4 to 6 fermions held together by anharmonic springs in one dimension

N identical fermions move in the one-dimensional continuum at zero total momentum, with H = Σpᵢ²/2m + Σv(rᵢⱼ) over all pairs and v(r) = r² + 0.1 r⁴. Units are ħ = m = 1. All have the same spin. Bound the bottom E of the spectrum for N = 4, 5 and 6.

Bounds are rounded outwards (lower ones down, upper ones up), with each boson energy in the summary rounded up. Gaps come from the printed numbers.

Pairs. At zero total momentum H is the sum over pairs of ap² + v with a = 2/N (Hall–Post), so an even pair is above that operator's lowest even level, and an odd pair above its lowest odd one. Here every pair is odd.
Stars. H is also half the sum, over each choice of a central particle, of the others moving independently around it in ap² + v with a = 1/(N − 1) (Lévy-Leblond). They must fill its levels by Pauli's rule. Let Fₙ be the sum of the lowest n, and F′ₙ the same for particles that must vanish at the centre, which see each odd level twice. A spin state with n particles then contributes [(N − n)Fₙ + nF′ₙ₋₁]/2.
Upper bounds come from determinants of oscillator orbitals, the lowest being exp(−r²/2s). With Q quanta, their internal kinetic energy is (Q + (1/2)(N − 1))/2s, and their potential energy is a sum of Talmi integrals Iₖ, the means of v in the densities r²ᵏ exp(−r²/2s). As v is convex in r², any tangent α + λr² lies below it, and that solvable problem bounds E from the same side (envelope theory).

N = 4. At a = 1/2 the even and odd levels are at least 0.740 and 2.282. So E ≥ 6 × 2.282 ≥ 13.69. At a = 1/3 the lowest states are at or above 0.600, 1.841, 3.159 and 4.543, so E ≥ 2 F′₃ = 2 × 8.225 ≥ 16.45. The determinant has Q = 6 and ⟨H⟩ = 3.75/s + (475/64)I₁ − (159/16)I₂ + (465/32)I₃ − (175/16)I₄ + (315/64)I₅. At s = 0.283, I₀, I₁, … ≈ 0.30703, 0.96913, 1.6953, 2.4856, 3.3399, 4.2583, so ⟨H⟩ ≈ 13.251 + 10.893 and E ≤ 24.15. The tangent at r = 1.24 has α ≈ −0.23642 and λ ≈ 1.3075, so E ≥ 6α + 7.5√(8λ) ≥ 22.83.

N = 5. At a = 2/5 the even and odd levels are at least 0.659 and 2.027. So E ≥ 10 × 2.027 ≥ 20.27. At a = 1/4 the lowest states are at or above 0.517, 1.583, 2.708, 3.885 and 5.107, so E ≥ 2.5 F′₄ = 2.5 × 10.936 ≥ 27.34. The determinant has Q = 10 and ⟨H⟩ = 6/s + ⟨V⟩. At s = 0.248, ⟨H⟩ ≈ 24.194 + 19.493 and E ≤ 43.69. The tangent at r = 1.28 has α ≈ −0.2684 and λ ≈ 1.328, so E ≥ 10α + 12√(10λ) ≥ 41.04.

N = 6. At a = 1/3 the even and odd levels are at least 0.600 and 1.841. So E ≥ 15 × 1.841 ≥ 27.61. At a = 1/5 the lowest states are at or above 0.461, 1.409, 2.405, 3.443, 4.520 and 5.632, so E ≥ 3 F′₅ = 3 × 15.336 ≥ 46.00. The determinant has Q = 15 and ⟨H⟩ = 8.75/s + ⟨V⟩. At s = 0.223, ⟨H⟩ ≈ 39.24 + 31.25 and E ≤ 70.49. The tangent at r = 1.32 has α ≈ −0.30360 and λ ≈ 1.3485, so E ≥ 15α + 17.5√(12λ) ≥ 65.84.

Summary. The first bound puts every pair in the even level. The gap is between the best lower bound and the upper one, relative to the trial state's kinetic energy.
N | no Pauli rule | parity | stars | envelope | upper bound | gap
4 | 4.44 | 13.69 | 16.45 | 22.83 | 24.15 | 10% (envelope)
5 | 6.59 | 20.27 | 27.34 | 41.04 | 43.69 | 11% (envelope)
6 | 9.00 | 27.61 | 46.00 | 65.84 | 70.49 | 12% (envelope)
Subtracting the energy of a Gaussian state of as many bosons proves that antisymmetry costs at least 22.83 − 4.45 = 18.38 for N = 4, 41.04 − 6.61 = 34.43 for N = 5 and 65.84 − 9.01 = 56.83 for N = 6.